Handy–Bessis bounds for the well 0.1x⁴ − 0.25x² − x

A particle on the whole line has H = ½p² + V, with V = 0.1x⁴ − 0.25x² − x and ħ = m = 1. Bound the lowest level, E₀.

Bounds, including derived ones, are rounded outwards (lower ones down, upper ones up). Widths come from the printed numbers.

The lowest state has no node, so μₜ = ∫xᵗψ dx are the moments of a positive measure. For a test function h, (H − E)h = R with
  R = −0.5h″ + (0.1x⁴ − 0.25x² − x − E)h.
At E = E₀, ∫Rψ dx = 0. Taking h = xᵗ gives
  0.1μₜ₊₄ − 0.25μₜ₊₂ − μₜ₊₁ − Eμₜ − 0.5t(t − 1)μₜ₋₂ = 0
With μ₀ = 1, in terms of E, μ₁, μ₂ and μ₃,
  μ₄ = 10E + 10μ₁ + 2.5μ₂
  μ₅ = 10Eμ₁ + 10μ₂ + 2.5μ₃
  μ₆ = 10 + 25E + 25μ₁ + 6.25μ₂ + 10Eμ₂ + 10μ₃
  μ₇ = 100E + 130μ₁ + 25Eμ₁ + 50μ₂ + 6.25μ₃ + 10Eμ₃

Their Hankel matrix must be positive. For instance,
  μ₂μ₄ − μ₃² = 10Eμ₂ + 10μ₁μ₂ + 2.5μ₂² − μ₃² ≥ 0
Where that fails, some h has R > 0, which the integral above forbids at E₀. At E = −1.3,
  h = x⁴ − 6x³ + 10x² − 5x + 10
  h″ = 12x² − 36x + 20
  R = 0.1x⁸ − 0.6x⁷ + 0.75x⁶ + 5.8x⁴ − 16.55x³ + 9.5x² + 1.5x + 3
R is positive, with minimum 0.59 at x ≈ 1.72. As h > 0 too, the local energy E + R/h exceeds E, and E₀ > −1.3 (Barta).
At E = −0.6,
  h = x⁸ − 2x⁷ − 20x⁶ + 20x⁵ + 160x⁴ − 30x³ − 250x² − 670x − 230
  h″ = 56x⁶ − 84x⁵ − 600x⁴ + 400x³ + 1920x² − 180x − 500
  R = 0.1x¹² − 0.2x¹¹ − 2.25x¹⁰ + 1.5x⁹ + 23.6x⁸ + 10.8x⁷ − 125x⁶ − 165.5x⁵ + 465.5x⁴ + 199.5x³ − 382.5x² − 82x + 112
R is positive, with minimum 3.8 at x ≈ 2.20. Here h changes sign at x ≈ −0.393 and 2.81. Kept only where h < 0, so that hR < 0, the test function is a trial state of energy below E, so E₀ < −0.6.
The table has the best bounds found as more moments are used, each with an exactly checked h. Diagonalization guides the search for E. The interval's width is relative to the first excitation energy, E₁ − E₀ ≈ 1.31.

moments up to | matrix size | E₀ | width | seconds
x⁴ | 3 | ≥ −1.60 | — | 0.02
x⁶ | 4 | ≥ −1.60 | — | 0.02
x⁸ | 5 | ≥ −1.17 | — | 0.02
x¹⁰ | 6 | [−1.06, −0.04] | 0.78 | 0.03
x¹² | 7 | [−0.99, −0.64] | 0.27 | 0.03
x¹⁴ | 8 | [−0.851, −0.66] | 0.15 | 0.03
x¹⁶ | 9 | [−0.850, −0.778] | 0.055 | 0.04
x²⁰ | 11 | [−0.8101, −0.796] | 0.011 | 0.06
x²⁴ | 13 | [−0.8059, −0.8037] | 0.0017 | 0.08
x²⁸ | 15 | [−0.80544, −0.80510] | 2.6×10⁻⁴ | 0.1
x³² | 17 | [−0.805282, −0.805233] | 3.7×10⁻⁵ | 0.2
x⁴⁰ | 21 | [−0.80524631, −0.8052453] | 7.7×10⁻⁷ | 0.3

Any positive factor may multiply both the measure and the test function, which changes the recursion. With moments up to x¹⁶, and factors scaled to the diagonalized state's size:

factor | E₀ | width
exp(−0.04x²) | [−0.836, −0.779] | 0.044
exp(−0.1x²) | [−0.820, −0.781] | 0.030
exp(−0.3x²) | [−0.812, −0.799] | 0.0099

With the factor exp(−0.3x²),
  R = −0.5h″ + 0.6xh′ + (0.1x⁴ − 0.43x² − x + 0.3 − E)h
  0.1μₜ₊₄ − 0.43μₜ₊₂ − μₜ₊₁ + [0.3(2t + 1) − E]μₜ − 0.5t(t − 1)μₜ₋₂ = 0
At E = −1,
  h = x⁶ − 7x⁵ + 37x³ + 60x² + 40x + 64
  h′ = 6x⁵ − 35x⁴ + 111x² + 120x + 40
  h″ = 30x⁴ − 140x³ + 222x + 120
  R = 0.1x¹⁰ − 0.7x⁹ − 0.43x⁸ + 5.71x⁷ + 17.9x⁶ − 42.01x⁵ − 71.4x⁴ + 107.5x³ + 82.48x² − 99x + 23.2
R is positive, with minimum 1.5 at x ≈ 0.416. Also h > 0, so E₀ > −1.
At E = −0.6,
  h = x⁶ + 10x⁵ + 30x⁴ − 120x³ − 120x² − 270x − 100
  h′ = 6x⁵ + 50x⁴ + 120x³ − 360x² − 240x − 270
  h″ = 30x⁴ + 200x³ + 360x² − 720x − 240
  R = 0.1x¹⁰ + x⁹ + 2.57x⁸ − 17.3x⁷ − 30.4x⁶ + 33.6x⁵ + 245.6x⁴ − 187.9x³ − 119x² + 55x + 30
R is positive, with minimum 2.1 at x ≈ 0.818. Here h changes sign at x ≈ −0.412 and 2.91, so E₀ < −0.6.

moments up to | E₀ with this factor | width | seconds
x⁴ | ≥ −1.86 | — | 0.01
x⁶ | [−1.14, 0.70] | 1.4 | 0.02
x⁸ | [−1.13, −0.51] | 0.47 | 0.02
x¹⁰ | [−0.94, −0.64] | 0.23 | 0.02
x¹² | [−0.830, −0.72] | 0.084 | 0.03
x¹⁴ | [−0.830, −0.794] | 0.027 | 0.03
x¹⁶ | [−0.812, −0.799] | 0.0099 | 0.04
x²⁰ | [−0.8063, −0.80491] | 0.0011 | 0.06
x²⁴ | [−0.805287, −0.80514] | 1.1×10⁻⁴ | 0.08
x²⁸ | [−0.805252, −0.805237] | 1.1×10⁻⁵ | 0.1
x³² | [−0.8052472, −0.80524576] | 1.1×10⁻⁶ | 0.2
x⁴⁰ | [−0.80524607, −0.80524604] | 2.3×10⁻⁸ | 0.3

E₀ is concave in the coefficient of x⁴ in V, with slope ⟨x⁴⟩. The same method gives E₀ ≥ −0.8306998 at 0.097 and E₀ ≥ −0.7809257 at 0.103. The chords to E₀ ≤ −0.80524604 at 0.1 put ⟨x⁴⟩ in [8.10, 8.49], and diagonalization gives 8.29.

Perturbation theory about the oscillator 0.18x², whose lowest state is exp(−0.3x²), multiplies that state by 1 + h₁ + h₂ + …, with
  h₁ = (200x + 18x² − 5x⁴)/120
  h₂ = (16000x + 373970x² + 24800x³ + 3766x⁴ − 18000x⁵ − 620x⁶ + 225x⁸)/259200
Its partial sums, of the terms as rounded, compare with the best bounds on E₀ as follows.

order | energy term | sum | (sum − nearer bound)/(E₁ − E₀)
0 and 1 | 0.15 | 0.150 | 0.73
2 | ≈ −1.443 | −1.293 | −0.37
3 | ≈ 0.696 | −0.597 | 0.16
4 | ≈ −4.122 | −4.719 | −3.0
5 | ≈ 27.926 | 23.207 | 18

Let E* be the lowest level for V = 0.1x⁴ − 0.25x² − 0.5x. With test functions exp(−0.3x²) h,
  R = −0.5h″ + 0.6xh′ + (0.1x⁴ − 0.43x² − 0.5x + 0.3 − E)h
  0.1μₜ₊₄ − 0.43μₜ₊₂ − 0.5μₜ₊₁ + [0.3(2t + 1) − E]μₜ − 0.5t(t − 1)μₜ₋₂ = 0
  μ₄ = −3 + 10E + 5μ₁ + 4.3μ₂
  μ₅ = −9μ₁ + 10Eμ₁ + 5μ₂ + 4.3μ₃
  μ₆ = −2.9 + 43E + 21.5μ₁ + 3.49μ₂ + 10Eμ₂ + 5μ₃
At E = −0.5,
  h = x² + x + 2
  h′ = 2x + 1
  h″ = 2
  R = 0.1x⁶ + 0.1x⁵ − 0.23x⁴ − 0.93x³ + 0.64x² + 0.4x + 0.6
R is positive, with minimum 0.24 at x ≈ 1.50. Also h > 0, so E* > −0.5.
At E = 0.1,
  h = x⁴ − 4x² − 10x − 8
  h′ = 4x³ − 8x − 10
  h″ = 12x² − 8
  R = 0.1x⁸ − 0.83x⁶ − 1.5x⁵ + 3.52x⁴ + 6.3x³ − 3.16x² − 4x + 2.4
R is positive, with minimum 0.51 at x ≈ 0.567. Here h changes sign at x ≈ −1.16 and 2.90, so E* < 0.1.
Moments up to x⁴⁰ put E* in [−0.18125593, −0.18125592], and E* − E₀ in [0.62399011, 0.62399015].